Zero-point energy of FMgCl with the exact kinetic energy

In FMgCl, let ρ₁ and ρ₂ be the vectors from the central Mg to F and Cl, in units of 1.75 and 2.176 Å, and θ the angle between them. Put uᵢ = 1/|ρᵢ|, zᵢ = 1 − uᵢ and d = cos θ + 1. With the commonest isotopes and the centre of mass removed, in cm⁻¹,

H = −0.2897∇₁² − 0.1018∇₂² − (0.4791∇₁ + 0.3853∇₂)² + V₁ + V₂ + (0.2897u₁² + 0.1018u₂²)(20500d + 12300d²) + W,
V₁ = 262000z₁² − 240000z₁³ + 3000000z₁⁶,
V₂ = 246000z₂² − 269000z₂³ + 6000000z₂⁶,
W = 13000z₁z₂.

The potential was fitted to B3LYP/def2-TZVPP gradients near equilibrium, except for the sixth powers, which were added to keep each Vᵢ above most of its quadratic term. The rounded numbers define H. Bound the lowest of its levels E₀ ≤ E₁ ≤ … with zero angular momentum. All claims are about this model, not about experiment.

Bounds, including any figure marked "at least", are rounded outwards (lower ones down, upper ones up), and the coefficients of inequalities in the safe direction. Gaps and percentages come from the printed bounds.

Three steps lead to a solvable operator below H. The term with the sum of gradients is the central Mg atom's kinetic energy, which is nonnegative and is dropped. By Sturm's theorem V₁ ≥ 213000z₁² and V₂ ≥ 200000z₂². And completing squares, 13000z₁z₂ ≥ −5080z₁² − 8320z₂².

At zero angular momentum ψ depends only on the lengths ρᵢ and on c = cos θ, and on ρ₁ρ₂ψ each −∇ᵢ² acts as −∂²/∂ρᵢ² + uᵢ²L², with L² = −∂_c(1 − c²)∂_c. What is left therefore separates, since both bonds see the same angular operator L² + 20500d + 12300d². Its lowest levels λ are at least 202.57, 610.08 and 1020.05, as found in Legendre polynomials with the potential among high degrees replaced by its minimum.

Each bond is then a Kratzer problem k(−∂²/∂ρ² + λu²) + Dz², with levels D(1 − g/n²) for g = D/k and n = v + ½ + √(g + λ + ¼), v = 0, 1, …. For Mg–F, k = 0.2897 and D = 213000 − 5080 = 207920, so g ≈ 717708 and the lowest has n − √g ≈ 0.619695 and an energy of at least 303.84. For Mg–Cl, k = 0.1018 and D = 200000 − 8320 = 191680, so g ≈ 1882910 and the lowest has n − √g ≈ 0.573902 and an energy of at least 160.23. Adding the two bonds' energies at the same λ, for quanta (v₁, v₂, angular), gives E₀ ≥ 464.07 from (0, 0, 0), E₁ ≥ 623.2 from (0, 0, 1), E₂ ≥ 742.79 from (0, 1, 0) and E₃ ≥ 783.14 from (0, 0, 2) (200 ms).

That bound on E₀ is 263 under the best upper bound below, or 36% of E₀. In the best trial state below (uncertified), the central atom's kinetic energy accounts for 169 of it, the lowered stretching curves for 55 and the cross terms for 6; the other 33 is gained by relaxing the state.

Temple's inequality needs a bound on E₁ above E₀ ≈ 727.5, and 623.2 is below it. Call the separable operator H₀. The levels of H₀ + t(H − H₀) rise with t, so a lower bound at one t holds at all larger t, and for H. If at some t a level's Ritz value is under the known bound on the next, Lehmann's method bounds that level and all lower ones from below. Starting from the separable state (0, 1, 1), with 520 functions (24 s):

t | known | Ritz value of the level beneath, at this t | new bounds
0.18 | E₄ ≥ 901.83 | 889.0 | E₃ ≥ 888.9
0.28 | E₃ ≥ 888.9 | 877.7 | E₂ ≥ 877.6
0.6 | E₂ ≥ 877.6 | 864.5 | E₁ ≥ 864.4

Now take ρ₁^711 exp(−710ρ₁) ρ₂^992 exp(−991ρ₂) (1 − cos θ)^118 times a polynomial in ρ₁, ρ₂ and cos θ. All integrals are rational multiples of its norm (3.1 s). The Ritz energy ε is an upper bound, and with E₁ ≥ 864.4 and the variance σ², Temple's lower bound is ε − σ²/(864.4 − ε), provided that the denominator is positive.

degree | functions | ε | σ² | Temple's bound | gap/E₀
0 | 1 | 751 | 26210 | 519 | 32%
2 | 10 | 729 | 2149 | 712 | 2.3%
4 | 35 | 727.6 | 140.8 | 726.4 | 0.16%
6 | 84 | 727.479 | 8.894 | 727.413 | 0.0091%
8 | 165 | 727.4760 | 0.5625 | 727.4718 | 0.00058%
10 | 286 | 727.47585 | 0.03408 | 727.47559 | 3.6×10⁻⁵%

So 727.47559 ≤ E₀ ≤ 727.47585 for FMgCl. The harmonic frequencies of this H are 788.65, 398.55, 135.19 and 135.19, and half their sum, 728.79, is too high by at least 1.3. The best state has ⟨z₁⟩ = 0.00263, ⟨z₂⟩ = 0.00185 and ⟨d⟩ = 0.0083, uncertified.

Gaps and ratios use the printed bounds unless stated. Intermediate decimals and uncertified values are each rounded from full precision, but the half sum and the gain from relaxing use the printed ones. The final lower bound is the row of degree 10.